Extinction rate of a population with one-way infection, drift and death by crowding

Each site of an infinite chain is empty (0) or holds a particle (1). Strings of adjacent sites change as follows:
1 → 0 at rate 1
10 → 11 at rate 1
01 → 10 at rate 0.5
111 → 101 at rate 0.25
Bound the gap α above the empty state: the supremum of the rates at which the mean particle number decays exponentially from every finite start.

Bounds are rounded outwards (lower ones down, upper ones up). The percentage width comes from the printed bounds.

Let [w] count the occurrences of a pattern w, with * for any site, and let a prime denote the expected rate of change. Empty sites can be eliminated, as in [10] = [1] − [11]. Then
[1]′ = −[11] − 0.25[111]
[11]′ = [1] − 3.5[11] + 1.5[1*1] − 1.5[111]
[1*1]′ = 1.5[11] − 3[1*1] − [111] + 1.5[1**1] − 0.5[1*11] − 0.5[11*1] − 0.5[1111]
[111]′ = [11] + [1*1] − 5.75[111] + [1*11] + 0.5[11*1] − 1.5[1111]

Lower bounds. These equations need not close. It is enough to find a combination F, at least a multiple of the particle number, with F′ ≤ −γF in every finite configuration; then α ≥ γ.
- F = [1] has F′ = −[11] − 0.25[111]. On the configurations 1, 11, 101, 111, 1001, 1011, 1101, 1111, −F′/F is 0, 0.50, 0, 0.75, 0, 0.33, 0.33, 0.88. In general −F′ = [11] + 0.25[111] ≥ 0, which does not show decay.
- F = 3[1] − [11] = 2[1] + [01] has F′ = −[1] + 0.5[11] − 1.5[1*1] + 0.75[111]. On the configurations 1, 11, 101, 111, 1001, 1011, 1101, 1111, −F′/F is 0.33, 0.30, 0.58, 0.39, 0.33, 0.50, 0.50, 0.44. In general −F′ − 0.3F = 0.1[010] + 1.5[101] + 0.65[111] ≥ 0, so α ≥ 0.3.
- F = 50[1] − 19[11] − 9[1*1] + 5[111] = 27[1] + 14[01] + 9[001] + 4[011] has F′ = −19[1] + 8[11] + 3.5[1*1] − 3.75[111] − 13.5[1**1] + 9.5[1*11] + 7[11*1] − 3[1111]. On the configurations 1, 11, 101, 111, 1001, 1011, 1101, 1111, −F′/F is 0.38, 0.37, 0.38, 0.38, 0.52, 0.41, 0.43, 0.39. In general −F′ − 0.37F = 0.015[1] + 0.315[101] + 1.245[111] + 0.485[0010] + 13.5[1001] + 3.515[1011] + 6.5[1101] ≥ 0, so α ≥ 0.37.

Upper bounds. Ending the process once its particles span more than 3 sites only speeds the decay. The shapes 1, 11, 101, 111 then have the generator G = [[−2,1,0,0], [2,−3.5,0.5,1], [2,0.5,−5,1], [0,2,1.25,−4.75]]. The vector f = (20, 24, 16, 17) has −Gf = (16, 19, 11, 12.75) ≤ 0.800f, so α ≤ 0.800. Widths 2, 4, 6, 9, 12 with f optimized give 1.15, 0.618, 0.475, 0.414, 0.3995 (the last in 4 s).

An F with F′ ≥ −γF likewise gives α ≤ γ. Linear programs over the patterns up to each length, verified in integers, give:
length | α ≥ | α ≤ | seconds
1 | none | 1.25 | 0.2
2 | 0.313 | 0.733 | 0.2
3 | 0.377 | 0.537 | 0.2
4 | 0.3898 | 0.470 | 0.3
5 | 0.3932 | 0.437 | 0.4
6 | 0.3942 | 0.420 | 0.7
8 | 0.3947 | 0.4038 | 10

So 0.3947 ≤ α ≤ 0.3995, a width of 1.2% of the upper bound. Of the lengths tried, 2 is the first to prove exponential extinction.